Free energy of a spin-1/2 Heisenberg cluster on a 2×4 square grid

Quantum spins a, b, c, d, e, f, g, h of size 1/2 have H = ΣJ S·S′ = a·b + a·e + b·c + b·f + c·d + c·g + d·h + e·f + f·g + g·h. With ħ and Boltzmann's constant 1, bound F = −T ln Z at T = 1.

Bounds are rounded outwards (lower ones down, upper ones up), and the gaps between them come from the printed numbers.

There are 2⁸ = 256 states. With X = S(S + 1) = 3/4, the means mₙ of Hⁿ over them are m₁ = 0, m₂ = ΣJ²XX′/3 = (10×(3/4)²)/3 = 15/8 and, with no triangles, m₃ = −ΣJ³XX′/6 = −(10×(3/4)²)/6 = −15/16. Exact integer traces give the next ones as 309/32, −225/16, 20799/256, −103845/512.

Adding angular momenta, b·(a + c + f) ≥ −5/4, e·(a + f) ≥ −1, d·(c + h) ≥ −1 and g·(c + f + h) ≥ −5/4, so H ≥ −9/2. Parallel spins give the ceiling 5/2.

Z/256 is the mean over the spectrum of φ(x) = exp(−x), whose derivatives alternate in sign. A Gauss, Radau or Lobatto rule replaces the spectrum by a few weighted nodes with the same first K moments. It fixes none, one or both of those two ends as nodes, and the others are the roots of an orthogonal polynomial. By Hermite's remainder it overestimates Z if it has a node at −9/2, and otherwise underestimates it.
K = 2: Radau gives (5/59) φ(−9/2) + (54/59) φ(5/12) ≈ 7.629 + 0.603, so F ≥ −7.654.
   Radau gives (10/13) φ(−3/4) + (3/13) φ(5/2) ≈ 1.628 + 0.019, so F ≤ −6.044.
K = 3: Lobatto gives (15/392) φ(−9/2) + (625/784) φ(−3/10) + (129/784) φ(5/2) ≈ 3.4445 + 1.0761 + 0.0135, so F ≥ −7.057.
   Gauss, from the roots of 8x² + 4x − 15, gives 0.4102 φ((−1 − √31)/4) + 0.5898 φ((−1 + √31)/4) ≈ 2.119 + 0.188, so F ≤ −6.381.
K = 4: Radau, from the roots of 430x² − 148x − 655, gives 0.017348 φ(−9/2) + 0.52785 φ(−1.074) + 0.45480 φ(1.418) ≈ 1.562 + 1.545 + 0.110, so F ≥ −6.714.
   Radau, from the roots of 45x² + 83x − 39, gives 0.22941 φ(−2.2326) + 0.6697 φ(0.3882) + (363/3598) φ(5/2) ≈ 2.139 + 0.454 + 0.008, so F ≤ −6.501.
K = 5: Lobatto, from the roots of 13300x² + 12590x − 15109, gives 0.0097140 φ(−9/2) + 0.33704 φ(−1.640) + 0.57375 φ(0.6929) + 0.079499 φ(5/2) ≈ 0.874 + 1.737 + 0.287 + 0.007, so F ≥ −6.612.
   Gauss, from the roots of 440x³ + 580x² − 1976x − 675, gives 0.12047 φ(−2.7489) + 0.5838 φ(−0.3190) + 0.2957 φ(1.750) ≈ 1.8824 + 0.8032 + 0.0514, so F ≤ −6.552.
K = 6: Radau, from the roots of x³ + 0.026947x² − 4.0465x + 0.43279, gives 0.0063136 φ(−9/2) + 0.2161 φ(−2.076) + 0.56305 φ(0.1073) + 0.21454 φ(1.942) ≈ 0.568 + 1.723 + 0.506 + 0.031, so F ≥ −6.585.
   Radau, from the roots of x³ + 3.1746x² − 1.0669x − 3.1430, gives 0.060407 φ(−3.2012) + 0.4262 φ(−0.9777) + 0.4503 φ(1.004) + 0.06312 φ(5/2) ≈ 1.484 + 1.133 + 0.165 + 0.005, so F ≤ −6.570.

Twenty traces took 0.03 s. Gaps are relative to −T ln 256 − F, which is 1.03 at the last row's midpoint, and K = 11 is skipped.
K | F ≥ | F ≤ | gap
6 | −6.585 | −6.570 | 1.5%
7 | −6.5776 | −6.5744 | 0.31%
8 | −6.57640 | −6.57577 | 0.061%
9 | −6.57611 | −6.57599 | 0.012%
10 | −6.576060 | −6.576042 | 0.0017%
12 | −6.57604958 | −6.57604925 | 3.2×10⁻⁵%
For the lower bound at K = 6, the bond-by-bond floor −15/2 gives −6.632, and the floor −4.30 from a certified diagonalization gives −6.583.

The susceptibility has χT = tr M²e^(−H/T)/Z, with M = ΣSᶻ. The same rules bound that trace, on the spectrum weighted by M², and it is divided by the opposite bound on Z. The mean of M² over all states is ΣX/3 = 2, that of M²H is (2/9)ΣJXX′ = 5/4, and higher powers of H give 33/8, 151/32, 587/32, 1365/64. With K = 12:
T | F ≥ | F ≤ | χT ≥ | χT ≤
4 | −22.425 | −22.424 | 1.700 | 1.701
2 | −11.592 | −11.591 | 1.429 | 1.430
1 | −6.577 | −6.576 | 0.984 | 0.985
1/2 | −4.722 | −4.720 | 0.444 | 0.445
1/4 | −4.35 | −4.32 | 0.08 | 0.11